Stability against breakup of charges (+2, −1, +2, −1, −1) of masses (2, 1.5, 1, 1, 1)

Five point charges move in continuous three-dimensional space, with H = Σ pᵢ²/2mᵢ + Σᵢ<ⱼ qᵢqⱼ/rᵢⱼ and ħ = 1. Particles 1 to 5 have charges +2, −1, +2, −1, −1 and masses 2, 1.5, 1, 1, 1. E is the bottom of the spectrum, at zero total momentum, with identical particles symmetric in space. Labels such as 12 name groups of particles. Is there a bound state, and by how much?

All bounds are rounded outwards (lower ones down, upper ones up), with T and the required −V rounded up. Percentages come from the printed numbers and, except the first trial function's, are rounded down.

By the HVZ theorem the continuum starts at the lowest breakup into two fragments. A trial energy proves binding only against lower bounds on those. A fragment with no attraction counts as 0, and a pair with attraction −g/r and ν = 1/mᵢ + 1/mⱼ has −g²/(2ν). Triples are bounded below by a verified local energy (Barta) or by their pairs, and quadruples by a splitting into triples. Upper bounds come from Gaussians or from their own breakups. Rounded outwards:
12: g = 2, ν = 7/6, energy [−1.7143, −1.7142]
14, 15: g = 2, ν = 1.5, energy [−1.3334, −1.3333]
23: g = 2, ν = 5/3, energy −1.2
34, 35: g = 2, ν = 2, energy −1
123: [−1.7179, −1.7142], not shown to be below its pair 12
124, 125: [−2.2443, −2.2393], at least 30% below its pair 12
134, 135: [−1.3356, −1.3333], not shown to be below its pair 14
145: [−1.9376, −1.9343], at least 45% below its pair 14
234, 235: [−1.6395, −1.6366], at least 36% below its pair 23
345: [−1.4776, −1.4709], at least 47% below its pair 34
1234, 1235: [−2.8122, −2.7142]
1245: [−2.3765, −2.2792]
1345: [−2.4477, −2.3333]
2345: [−1.7643, −1.6745]

The breakups, up to symmetry, are:
fragments | their charges | energy
124 + 35 | 0, +1 | [−3.2443, −3.2393]
345 + 12 | 0, +1 | [−3.1919, −3.1851]
145 + 23 | 0, +1 | [−3.1376, −3.1343]
234 + 15 | 0, +1 | [−2.9729, −2.9699]
1234 + 5 | +2, −1 | [−2.8122, −2.7142]
1345 + 2 | +2, −1 | [−2.4477, −2.3333]
1245 + 3 | −1, +2 | [−2.3765, −2.2792]
123 + 45 | +3, −2 | [−1.7179, −1.7142]
2345 + 1 | −1, +2 | [−1.7643, −1.6745]
134 + 25 | +3, −2 | [−1.3356, −1.3333]
245 + 13 | −3, +4 | 0
The lowest is 124 + 35.

A first trial function is exp(−Σ aᵢⱼrᵢⱼ²), with a₁₂ = 0.83, a₁₄ = a₁₅ = 0.0034, a₂₃ = 0.0027, a₃₄ = a₃₅ = 0.19 and the rest zero. Its kinetic energy is (3/2)Σaν ≈ (3/2)(0.83 × 7/6 + 2 × 0.0034 × 1.5 + 0.0027 × 5/3 + 2 × 0.19 × 2) ≈ 2.61. Each ⟨1/r⟩ is √(8/(πΩ)), where Ω is the pair's resistance in a network of conductances aᵢⱼ: Ω₁₂ = 1.202, Ω₁₃ = 106.7, Ω₁₄ = Ω₁₅ = 108.2, Ω₂₃ = 107.2, Ω₂₄ = Ω₂₅ = 108.7, Ω₃₄ = Ω₃₅ = 5.204, Ω₄₅ = 10.34. The potential energy is −2 × 1.456 + 4 × 0.1545 − 4 × 0.1534 − 2 × 0.1541 + 2 × 0.1531 − 4 × 0.6995 + 0.4963 ≈ −5.21. The total, about −2.60, is 20% short of −3.2443.

Sums of such Gaussians, symmetrized and with every aᵢⱼ locally optimized as a random search adds terms, under a growing cap on their widths, give in ball arithmetic the upper bounds U. Margins are relative, and rounded down.
Gaussians | U | margin below −3.2443 | below −3.2393 (no proof) | seconds
1 | −2.74 | −15.6% | −15.5% | 0.05
4 | −3.11 | −4.14% | −4.00% | 0.2
12 | −3.30 | 1.71% | 1.87% | 0.6
35 | −3.3792 | 4.15% | 4.31% | 1.7
100 | −3.4004 | 4.81% | 4.97% | 4.7
300 | −3.4046 | 4.94% | 5.10% | 23

U first passes −3.2443 with 12 Gaussians. The system is bound, by at least 0.160. A separate splitting of H into triples gives E ≥ −4.316, so the binding energy is at most 1.08.

In the last trial state (⟨1/r⟩ is rounded so as to raise the energy, and ⟨r⟩ is uncertified):
pairs | qᵢqⱼ | ⟨1/r⟩ | ⟨r⟩ | ⟨r⟩ of the pair alone
12 | −2 | 1.3583 | 1.21 | 0.875
13 | +4 | 0.51476 | 2.39 | –
14, 15 | −2 | 0.86962 | 1.84 | 1.13
23 | −2 | 0.71061 | 2.14 | 1.25
24, 25 | +1 | 0.64924 | 2.08 | –
34, 35 | −2 | 0.78305 | 1.93 | 1.50
45 | +1 | 0.58175 | 2.28 | –
Its potential energy is thus V ≤ −6.8092, and its kinetic energy is found to be T ≤ 1.5337/m₁ + 1.1483/m₂ + 0.65699/m₃ + 0.60770/m₄ + 0.60770/m₅. For other masses the same state, best dilated, gives E ≤ −V²/(4T). That proves binding if it's below each breakup whose fragments don't have opposite charges, since a 1/r tail binds any that do. For a fragment of three or more, lighter particles keep the lower bound, and ones f times as heavy at worst multiply it by f. For example:
change | T | E ≤ | those breakups ≥ | verdict
m₁ × 0.8 | 3.5965 | −3.222 | −3.245 (124 + 35) | undecided
m₁ × 1.25 | 3.2515 | −3.564 | −3.806 (124 + 35) | undecided
m₂ × 0.8 | 3.5962 | −3.223 | −3.245 (124 + 35) | undecided
m₂ × 1.25 | 3.2517 | −3.564 | −3.806 (124 + 35) | undecided
m₃ × 0.8 | 3.5691 | −3.247 | −3.192 (12 + 345) | bound
m₃ × 1.25 | 3.2734 | −3.541 | −3.562 (12 + 345) | undecided
m₄ × 0.8 | 3.5567 | −3.259 | −3.245 (124 + 35) | bound
m₄ × 1.25 | 3.2833 | −3.530 | −3.806 (124 + 35) | undecided
m₄ and m₅ × 0.8 | 3.7087 | −3.125 | −3.192 (12 + 345) | undecided
m₄ and m₅ × 1.25 | 3.1617 | −3.666 | −3.917 (124 + 35) | undecided
At the original masses it's enough that −V ≥ 6.6472 > √(4 × 3.4048 × 3.2443). The repulsions add up to at most 3.940 and can only raise thresholds, so they could all be 4.1% stronger.